A moment hierarchy for spins 5/2 on a 19-site fragment of the triangular lattice

All 19 sites have spin s = 5/2. H = Σ J Sᵢ·Sⱼ over 42 bonds:
J = 1 on the path 8–9–…–12, 1–2, 1–4, 1–5, 2–3, 2–5, 2–6, 3–6, 3–7, 4–5, 4–8, 4–9, 5–6, 5–9, 5–10, 6–7, 6–10, 6–11, 7–11, 7–12, 8–13, 9–13, 9–14, 10–14, 10–15, 11–15, 11–16, 12–16, 13–14, 13–17, 14–15, 14–17, 14–18, 15–16, 15–18, 15–19, 16–19, 17–18, 18–19
It has 6.1×10¹⁴ states and 12 site symmetries. Enclose its ground-state energy E₀.

Bounds are rounded outwards (lower ones down, upper ones up). Gaps and percentages come from the printed bounds.

Luttinger–Tisza. As a matrix, J + diag(μ) ⪰ 0 for μ = 1.77 on {1,3,8,12,17,19}, 2.67 on {2,4,7,13,16,18}, 2.57 on {5,6,9,11,14,15} and 2.8 on {10}. Then H + ½Σ μSᵢ² is a sum of squares, and E₀ ≥ −½Σ μ s(s+1) = −½(6×1.77×8.75 + 6×2.67×8.75 + 6×2.57×8.75 + 2.8×8.75) ≥ −196.27. With s² instead, unentangled states have ⟨H⟩ ≥ −140.19.

Or split H into solvable pieces and their symmetry images, and add up the minima. S(A) sums the spins on the sites A:
  0.5 S₁·S(2,4) ≥ −0.5×(5/2)×(5 + 1) = −7.5; likewise S₃·S(2,7), S₈·S(4,13), S₁₂·S(7,16), S₁₇·S(13,18) and S₁₉·S(16,18)
  0.25 S(1,2,5)² ≥ 0.25×(1/2)×(3/2) = 0.1875 [12 images]
  0.25 S(2,5,6)² ≥ 0.25×(1/2)×(3/2) = 0.1875; likewise S(4,5,9)², S(6,7,11)², S(9,13,14)², S(11,15,16)² and S(14,15,18)²
  0.25 S(5,6,10)² ≥ 0.25×(1/2)×(3/2) = 0.1875; likewise S(5,9,10)², S(6,10,11)², S(9,10,14)², S(10,11,15)² and S(10,14,15)²
Pairs in several pieces get their full J: 2×0.5 = 1 on 1–2, 1–5, 2–5, 5–6, 5–10 (and pairs equivalent by symmetry). Subtract the squares' s(s+1) terms, 18×8.75 = 157.5. So E₀ ≥ −6×7.5 + 12×0.1875 + 6×0.1875 + 6×0.1875 − 157.5 = −198. Luttinger–Tisza's optimum would make 0.25 S(2,5,6)² ≈ 0.01, below its minimum.

From above, couple spins of sizes a and b to c (a ⊗ b → c), step by step. In a coupled state Sᵢ acts as gᵢS(A) (projection theorem), with g = 1 at first. Joining A to B adds the energy K times the product S(A)·S(B), where K = Σ J gᵢgⱼ over the bonds between them:
  Align S(2,4) to 5: g = 1/2.
  Align S(3,5,8,11,14,19) to 15: g = 1/6.
  Align S(6,9,15) to 15/2: g = 1/3.
  Align S(7,16) to 5: g = 1/2.
  Align S(13,18) to 5: g = 1/2.
  S(13,18) with S₁₇, 5 ⊗ 5/2 → 5/2: product (8.75 − 30 − 8.75)/2 = −15, K = 2×1×(1/2) = 1, energy −15; g scales by (30 − 15)/8.75 = 12/7 and −5/7.
  S₁ with S(2,4), 5/2 ⊗ 5 → 5/2: product (8.75 − 8.75 − 30)/2 = −15, K = 2×1×(1/2) = 1, energy −15; g scales by (8.75 − 15)/8.75 = −5/7 and 12/7.
  S(7,16) with S₁₂, 5 ⊗ 5/2 → 5/2: product (8.75 − 30 − 8.75)/2 = −15, K = 2×1×(1/2) = 1, energy −15; g scales by (30 − 15)/8.75 = 12/7 and −5/7.
  S₁₀ with S(13,17,18), 5/2 ⊗ 5/2 → 5: product (30 − 8.75 − 8.75)/2 = 6.25, K = 0, energy 0; g scales by 1/2 and 1/2.
  S(1,2,4) with S(7,12,16), 5/2 ⊗ 5/2 → 5: product (30 − 8.75 − 8.75)/2 = 6.25, K = 0, energy 0; g scales by 1/2 and 1/2.
  S(1,2,4,7,12,16) with S(10,13,17,18), 5 ⊗ 5 → 10: product (110 − 30 − 30)/2 = 25, K = 0, energy 0; g scales by 1/2 and 1/2.
  S(1,2,4,7,10,12,13,16,17,18) with S(6,9,15), 10 ⊗ 15/2 → 23/2: product (143.75 − 110 − 63.75)/2 = −15, K = 6×1×(3/14)×(1/3) + 3×1×(1/4)×(1/3) = 19/28, energy −285/28; g scales by (110 − 15)/143.75 = 76/115 and 39/115.
  S(1,2,4,6,7,9,10,12,13,15,16,17,18) with S(3,5,8,11,14,19), 23/2 ⊗ 15 → 7/2: product (15.75 − 143.75 − 240)/2 = −184, K = 3×1×(−19/161)×(1/6) + 12×1×(114/805)×(1/6) + 9×1×(13/115)×(1/6) + 3×1×(19/115)×(1/6) = 767/1610, energy −3068/35.
So E₀ ≤ −3×15 − 285/28 − 3068/35 < −142.83, with S = 7/2.

Matrix-product states of spin 5/2 keeping 10, 30, 100 and 300 multiplets (62 s) certify E₀ ≤ −147.23, −154.73, −157.11 and −157.61. From below, minimize ⟨H⟩ over moments that obey ⟨O†O⟩ ≥ 0 for O in a growing span of operators, and two commutator conditions that any ground state meets. Quadratics are Sᵢ·Sⱼ, Sᵢ×Sⱼ and the symmetric traceless tensors SᵢᵃSⱼᵇ (also with i = j). Gaps are relative to the best trial energy, −157.61:
  the identity and the 19 spins, which is Luttinger–Tisza with the best μ (22 moments, <0.1 s): E₀ ≥ −196.07, gap 24%
  + quadratics on the 42 bonds (314 moments, 0.2 s): E₀ ≥ −162.49, gap 3.1%
  + quadratics on 99 pairs within distance 2 (962 moments, 2 s): E₀ ≥ −160.01, gap 1.5%
  + quadratics on all 171 pairs (1352 moments, 6 s): E₀ ≥ −159.63, gap 1.3%
  + ⟨[H, Sᵢ·Sⱼ×Sₖ]⟩ = 0 (1352 moments, 5 s): E₀ ≥ −159.59, gap 1.3%
  + ⟨[O†, [H, O]]⟩ ≥ 0 (1352 moments, 16 s): E₀ ≥ −159.37, gap 1.1%
So −8.388 ≤ E₀/19 ≤ −8.295. Entanglement gains at least −140.19 + 157.61 = 17.42, and the enclosure's width, 1.76, is 10% of that.

The quadratics gain 36.44 in reaching −159.63. That bound falls to −163.80 (11% of the gain lost) without Sᵢ·Sⱼ, falls to −187.20 (76% of the gain lost) without Sᵢ×Sⱼ and barely changes without the tensors.

Uncertified mean ⟨Sᵢ·Sⱼ⟩ in the last relaxation (trial state in brackets), for 78 of the 171 pairs:
  distance 1: −6.17 (−6.20) on 12 pairs like 1–2, −0.80 (−0.46) on 6 pairs like 1–5, −3.04 (−3.10) on 12 pairs like 2–5, −4.18 (−4.04) on 6 pairs like 5–6, −3.14 (−3.16) on 6 pairs like 5–10
  distance 2: 2.94 (3.13) on 6 pairs like 1–3, 4.89 (4.86) on 12 pairs like 1–6
  distance 3: −4.81 (−4.89) on 12 pairs like 1–7
  distance 4: 5.38 (5.41) on 6 pairs like 1–12
The pieces' gap of 26% arises as the trial state's unrounded correlations give 0.5 S₁·S(2,4) ≈ −6.2 against −7.5, 0.25 S(1,2,5)² ≈ 1.7 against 0.1875, 0.25 S(2,5,6)² ≈ 1.4 against 0.1875 and 0.25 S(5,6,10)² ≈ 1.4 against 0.1875.

With ⟨H⟩ at most the trial energy, quadratics and commutators certify that in any ground state ⟨Sᵢ·Sⱼ⟩, averaged over the 6 pairs like 1–5, is in [−2.37, 1.03], which leaves its sign open. Likewise S(S+1) ≤ 27.5, so the total spin is at most 9/2.